Binary alloy on the pyrochlore lattice, with V₁ and W

The infinite pyrochlore lattice has sites (0,0,0), (1,1,0), (1,0,1), (0,1,1), repeated with periods (2,2,0), (2,0,2) and (0,2,2), with metric R² = x² + y² + z². Each site has an occupation n = 0 or 1, and H = Σ V nᵢnⱼ + Σ W nᵢnⱼnₖ, counting each pair once, with couplings labelled by symmetry class. A solute atom has n = 1, and a host atom n = 0. W acts on every image of the straight row (0,0,0), (1,1,0), (2,2,0) (3 per site).

class | R² | example | pairs per site
1 | 2 | (0,0,0) to (1,1,0) | 3

Bound the least energy per site E₀ at each concentration θ from 0 to 1, for (V₁, W) = (12, −1) and (10, 1).

With spatial averages θ = ⟨n⟩, P = ⟨nᵢnⱼ⟩ and T = ⟨nᵢnⱼnₖ⟩, the energy per site is E = 3V₁P₁ + 3WT. An inequality that holds in every state of a small cluster can be averaged over all the cluster's symmetry images. That makes it a linear constraint on these moments in any configuration, periodic or not. Below, a, b, c, … are the values on a cluster's sites, in order, and brackets give the classes of their pairs. Coexisting domains of two structures attain the chord between their points (θ, E). Kanamori's method proves a chord to be E₀ by writing E minus the chord as a sum of nonnegative terms.

For (12, −1), E = 36P₁ − 3T. A search of periodic cells suggests these structures, with moments (θ, P₁, T):
I: the pure host; (0, 0, 0); E = 0
II: solute atoms only where x + y + z ≡ 0 mod 4 (4-site cell, space group R-3m); (1/4, 0, 0); E = 0
III: solute atoms only where z ≡ 1 mod 2 (4-site cell, space group Imma); (1/2, 1/6, 1/6); E = 11/2
IV: host atoms only where x − y + z ≡ 2 mod 4 (4-site cell, space group R-3m); (3/4, 1/2, 1/2); E = 33/2
V: the pure solute; (1, 1, 1); E = 33

On the straight row a (0,0,0), b (1,1,0), c (2,2,0) [ab, bc in class 1; abc in T], ⟨ab(1−c) + bc(1−a)⟩ = 2P₁ − 2T, so L₁ = P₁ − T ≥ 0.
Chord I–II is exact, as E = 3L₁ + 33P₁ ≥ 0.
On the regular tetrahedron a (0,0,0), b (1,1,0), c (1,0,1), d (0,1,1) [all pairs in class 1], the integer N = a+b+c+d has ⟨N⟩ = 4θ and ⟨N²⟩ = 4θ + 12P₁, so (N−1)(N−2) ≥ 0 gives L₂ = 1 − 4θ + 6P₁ ≥ 0.
Chord II–III is exact, as E − (22θ − 11/2) = 3L₁ + (11/2)L₂ ≥ 0.
On the sites of L₂, N = a+b+c+d has ⟨N⟩ = 4θ and ⟨N²⟩ = 4θ + 12P₁, so (N−2)(N−3) ≥ 0 gives L₃ = 3 − 8θ + 6P₁ ≥ 0.
Chord III–IV is exact, as E − (44θ − 33/2) = 3L₁ + (11/2)L₃ ≥ 0.
On (0,0,0), (1,1,0) [in class 1], L₄ = ⟨(1−a)(1−b)⟩ = 1 − 2θ + P₁ ≥ 0.
Chord IV–V is exact, as E − (66θ − 33) = 3L₁ + 33L₄ ≥ 0.

The formation energies E − 33θ are −33/4 (II), −11 (III) and −33/4 (IV). A linear program at fixed θ also bounds E₀, starting from the range that the one-site moment leaves each term alone (Fréchet's inequalities). The table gives its bound at the θ of II, III and IV as larger clusters are admitted, and the worst gap there, relative to the 25/8 by which III beats a random arrangement with the same θ, which has E = 69/8.

θ | 1/4 | 1/2 | 3/4 | gap
each term alone (Fréchet) | −3/4 | −3/2 | 63/4 | 224%
plus L on ≤ 3 sites | 0 | 0 | 33/2 | 176%
plus L on ≤ 4 sites | 0 | 11/2 | 33/2 | 0

For (10, 1), E = 30P₁ + 3T. The candidates are:
I: θ = 0, E = 0
II: θ = 1/4, E = 0
VI: solute atoms only where 2x + y ≡ 0, 3 mod 4 (8-site cell, space group P4₁22); (1/2, 1/6, 0); E = 5
VII: host atoms only at (1,1,−4), (2,0,−2), (3,1,−2), (0,2,−2), (1,−2,−1), (4,−1,−1), (−2,1,−1), (1,2,−1), (−1,4,−1), (2,−2,0), (−1,−1,0), (0,0,0), (5,1,0), (−2,2,0), (−1,3,0), (3,3,0), (4,4,0), (1,5,0), (0,−3,1), (3,−2,1), (−3,0,1), (5,0,1), (0,1,1), (2,3,1), (0,5,1), (1,−1,2), (−1,1,2), (−4,2,2), (4,2,2), (−2,4,2), (2,4,2), (2,−3,3), (1,−2,3), (3,0,3), (−2,1,3), (2,1,3), (1,2,3), (5,2,3), (0,3,3), (2,5,3), (3,−1,4), (0,0,4), (−1,3,4), (3,3,4), (2,−1,5), (−1,2,5), with periods (6,6,0), (6,0,6), (0,6,6) (108-site cell, space group Ima2); (31/54, 43/162, 0); E = 215/27
VIII: host atoms only at (0,1,−3), (1,−1,−2), (2,0,−2), (3,1,−2), (1,3,−2), (4,−1,−1), (−1,0,−1), (1,2,−1), (4,3,−1), (0,−4,0), (2,−2,0), (0,0,0), (−3,1,0), (5,1,0), (3,3,0), (0,4,0), (1,−4,1), (−2,−1,1), (5,0,1), (0,1,1), (−1,2,1), (−2,3,1), (2,3,1), (1,−1,2), (−2,0,2), (−4,2,2), (4,2,2), (1,3,2), (5,3,2), (−1,5,2), (0,−1,3), (3,0,3), (2,1,3), (−3,2,3), (−1,4,3), (3,4,3), (−1,−1,4), (4,0,4), (2,2,4), (2,−1,5), (1,0,5), (2,3,5), with periods (6,6,0), (6,0,6), (0,6,6) (108-site cell, space group Cc); (11/18, 17/54, 1/27); E = 86/9
IX: host atoms only at (0,0,0), (3,3,0), (1,5,0), (5,0,1), (4,1,1), (1,4,1), (3,0,3), (0,3,3), (1,1,4), (0,1,5), with periods (4,−2,2), (2,4,−2), (−2,2,4) (28-site cell, space group R-3); (9/14, 5/14, 1/14); E = 153/14
X: host atoms only at (0,0,0), (2,3,1), (3,1,2), (1,2,3), with periods (4,0,0), (0,4,0), (0,0,4) (16-site cell, space group P4₁32); (3/4, 1/2, 1/4); E = 63/4
V: θ = 1, E = 33

Chord I–II is exact, as E = 30P₁ + 3T ≥ 0.
Chord II–VI is exact, as E − (20θ − 5) = 5L₂ + 3T ≥ 0.
Chord VI–VII is exact, as E − (40θ − 15) = 5L₃ + 3T ≥ 0.
On the sites of L₁, L₅ = ⟨b(1−a)(1−c)⟩ = θ − 2P₁ + T ≥ 0.
Chord VII–VIII is not proved: E − (43θ − 84/5) = (28/5)L₃ + (9/5)L₅ + (6/5)T ≥ 0 falls 7/90 short, at moments (3/5, 3/10, 0) for which no structure was found.
Chord VIII–IX is not proved: E − ((173/4)θ − 339/20) = (113/20)L₃ + (39/20)L₅ + (21/20)T ≥ 0 falls 3/40 short.
Chord IX–X is exact, as E − (45θ − 18) = 6L₃ + 3L₅ ≥ 0.
Chord X–V is exact, as E − (69θ − 36) = 36L₄ + 3L₅ ≥ 0.
The formation energies E − 33θ are −33/4 (II), −23/2 (VI), −593/54 (VII), −191/18 (VIII), −72/7 (IX) and −9 (X).

The searches whose results were kept took 2 s.